Two-sided Dirac bounds for an inner electron in a screened Ag atom

In the continuum in three dimensions (ħ = c = 1, unit mass), the radial Dirac equations are G′ + κG/r = (1 + E − V)F and F′ − κF/r = (1 − E + V)G, with V = −0.343/(r(1 + 0.018r)²). This is a rounded one-electron model for Z = 47, with mc² taken as 511 keV. The less singular solution is taken at r = 0. Bound the lowest level above −1 for κ = −1 (1s1/2), κ = −2 (2p3/2) and κ = 1 (2p1/2). Errors are relative to the binding energy 1 − E.

Bounds are rounded outwards (lower ones down, upper ones up). Errors come from the printed numbers.

Eliminating F shows that Q = ∫[(G′ + κG/r)²/(1 + E − V) + (1 − E + V)G²] dr vanishes on an eigenfunction. Its denominator is positive for E > −1, as V ≤ 0. Completing the square with any guess y(r) for −F/G gives Q ≥ ∫(1 + y²)(L − E)G² dr, where L = V + (1 − y² + y′ − 2κy/r)/(1 + y²). So E ≥ inf L. Since Q falls as E rises, any G with Q < 0 at a trial energy under 1 puts a level below it (Talman's minimax). Averages are taken in G². From a simple start, and with coefficients from convex optimization, each step adds the term that does best and can be rounded and proved in interval arithmetic, with near ties going to the shorter formula. A few of the others, picked by rank, are compared with it, using unrounded and uncertified optima. The tables give L at a few radii, the lower bound's error, and the time to round and prove it. Errors are measured from the middle of a validated node count's interval.

Take κ = −1 (1s1/2). As V ≥ −0.343/r, E ≥ √(1 − 0.343²) ≥ 0.9393 (22%).
1. With y = 0.177, L = V + (0.968671 + 0.354/r)/1.031329 ≥ 0.9392, tightest at r = ∞.
2. Adding r/(20 + r) removes 97% of the error. That gain would be 99% as large with e^(−0.05r) and 27% with r/√(0.25 + r²). With y = 0.178 − 0.0182r/(20 + r), y′ + 2y/r = 0.356/r − 0.0364(30 + r)/(20 + r)² and L ≥ 0.95014, tightest at r ≈ 2.6.
3. Adding r e^(−0.05r) removes 97% of the error. That gain would be 88% as large with e^(−0.2r) and 30% with r/(1 + r). With y = 0.17692 − 0.028r/(20 + r) + 0.0009096r e^(−0.05r), y′ + 2y/r = 0.35384/r − 0.056(30 + r)/(20 + r)² + 0.00004548(60 − r)e^(−0.05r) and L ≥ 0.9504339, tightest at r ≈ 1.7 and 6.8.
4. Adding r e^(−0.2r) removes 96% of the error. That gain would be 98% as large with r/(400 + r²) and 43% with r/(4 + r²). With y = 0.176865 − 0.0178772r/(20 + r) + 0.000365347r e^(−0.05r) + 0.0000842157r e^(−0.2r), y′ + 2y/r = 0.35373/r − 0.0357544(30 + r)/(20 + r)² + 0.00001826735(60 − r)e^(−0.05r) + 0.00001684314(15 − r)e^(−0.2r) and L ≥ 0.95044154, tightest at r ≈ 2.5 and 7.8.
A node count gives 0.950441858 < E < 0.950441859.
step | L(0.6) | L(1.8) | L(3.8) | L(6.7) | L(10) | error | time
1 | 0.9518 | 0.9512 | 0.9505 | 0.9497 | 0.9489 | 23% | 10 ms
2 | 0.95209 | 0.95024 | 0.95022 | 0.95059 | 0.95095 | 0.61% | 70 ms
3 | 0.9504899 | 0.9504341 | 0.9504395 | 0.9504339 | 0.9504573 | 0.016% | 0.1 s
4 | 0.95044293 | 0.95044164 | 0.95044167 | 0.95044162 | 0.95044224 | 0.00064% | 0.3 s
G = r e^(−0.36r) has ⟨V⟩ ≈ −0.1123605 and ⟨0.36²/(1.95063 − V)⟩ ≈ 0.0629813, whose sum is below −0.04937, so E ≤ 0.95063 (0.38%). G = r^0.94 e^(−0.34r) has ⟨V⟩ ≈ −0.112960890 and ⟨(0.06/r + 0.34)²/(1.9504433 − V)⟩ ≈ 0.063404174, whose sum is below −0.0495567, so E ≤ 0.9504433 (0.0029%). The Schrödinger equation gives about 0.95223, rest mass included, which these bounds exclude even without the node count.

Take κ = −2 (2p3/2). As V ≥ −0.343/r, E ≥ √(1 − (0.343/2)²) ≥ 0.98518 (146%).
1. With y = 0.087, L = V + (0.992431 + 0.348/r)/1.007569 ≥ 0.98497, tightest at r = ∞.
2. Adding r/(50 + r) removes 99.9% of the error. That gain would be 99% as large with e^(−0.02r). With y = 0.08639 − 0.036r/(50 + r), y′ + 4y/r = 0.34556/r − 0.072(125 + 2r)/(50 + r)² and L ≥ 0.993975, tightest at r ≈ 14.
3. Adding e^(−0.05r) removes 98% of the error. That gain would be 92% as large with r e^(−0.05r). With y = 0.08473 − 0.032092r/(50 + r) + 0.0016639e^(−0.05r), y′ + 4y/r = 0.33892/r − 0.064184(125 + 2r)/(50 + r)² + 0.000083195(80/r − 1)e^(−0.05r) and L ≥ 0.99398071, tightest at r ≈ 8.5 and 23.
A node count gives 0.993980819 < E < 0.993980820.
step | L(4) | L(8.8) | L(15) | L(24) | L(40) | error | time
1 | 0.99670 | 0.99518 | 0.99382 | 0.99240 | 0.99071 | 150% | 10 ms
2 | 0.9939878 | 0.9939782 | 0.9939752 | 0.9939845 | 0.9940240 | 0.097% | 50 ms
3 | 0.99398135 | 0.99398072 | 0.99398076 | 0.99398072 | 0.99398217 | 0.0018% | 0.2 s
G = r² e^(−0.16r) has ⟨V⟩ ≈ −0.01871460 and ⟨0.16²/(1.994006 − V)⟩ ≈ 0.01271978, whose sum is below −0.005994, so E ≤ 0.994006 (0.42%). G = r^1.87 e^(−0.147r) has ⟨V⟩ ≈ −0.018310010 and ⟨(0.13/r + 0.147)²/(1.9939855 − V)⟩ ≈ 0.012295425, whose sum is below −0.0060145, so E ≤ 0.9939855 (0.078%).

Take κ = 1 (2p1/2).
1. With y = 0.065 − 1.3/(0.5 + r), y′ − 2y/r = −0.13/r + 5.2(1 + 3r)/(r(1 + 2r)²) and L ≥ 0.99154, tightest at r ≈ 7.6 and ∞.
2. Adding 1/(20 + r) removes 93% of the error. That gain would be 98% as large with r/(50 + r). With y = 0.057 − 1.63/(0.5 + r) + 1.055/(20 + r), y′ − 2y/r = −0.114/r + 6.52(1 + 3r)/(r(1 + 2r)²) − 1.055(40 + 3r)/(r(20 + r)²) and L ≥ 0.99349, tightest at r ≈ 4.0 and 15.
3. Adding r/√(25 + r²) removes 65% of the error. That gain would be 89% as large with r/(100 + r²). With y = 0.13 − 1.84/(0.5 + r) + 1.47/(20 + r) − 0.07569r/√(25 + r²), y′ − 2y/r = −0.26/r + 7.36(1 + 3r)/(r(1 + 2r)²) − 1.47(40 + 3r)/(r(20 + r)²) + 0.07569(25 + 2r²)/(25 + r²)^(3/2) and L ≥ 0.99358, tightest at r ≈ 6.5 and 17.
A node count gives 0.99362740 < E < 0.99362741.
step | L(3) | L(8.2) | L(14) | L(23) | L(40) | error | time
1 | 1.00917 | 0.99158 | 0.99285 | 0.99387 | 0.99409 | 33% | 0.1 s
2 | 0.99398 | 0.99362 | 0.99350 | 0.99357 | 0.99373 | 2.2% | 0.2 s
3 | 0.993914 | 0.993596 | 0.993587 | 0.993611 | 0.993785 | 0.74% | 0.3 s
G = r² e^(−0.16r) has ⟨V⟩ ≈ −0.01871460 and ⟨(3/r − 0.16)²/(1.993695 − V)⟩ ≈ 0.01240862, whose sum is below −0.006305, so E ≤ 0.993695 (1.1%). G = r^1.77 e^(−0.146r) has ⟨V⟩ ≈ −0.019541008 and ⟨(2.77/r − 0.146)²/(1.9936302 − V)⟩ ≈ 0.013171156, whose sum is below −0.0063698, so E ≤ 0.9936302 (0.044%).

Without the node counts, the best bounds above put E(−2) − E(−1) between 22.2476 and 22.2510 keV, and E(1) − E(−2) between −0.208 and −0.179 keV, which fixes the sign of this spin–orbit splitting.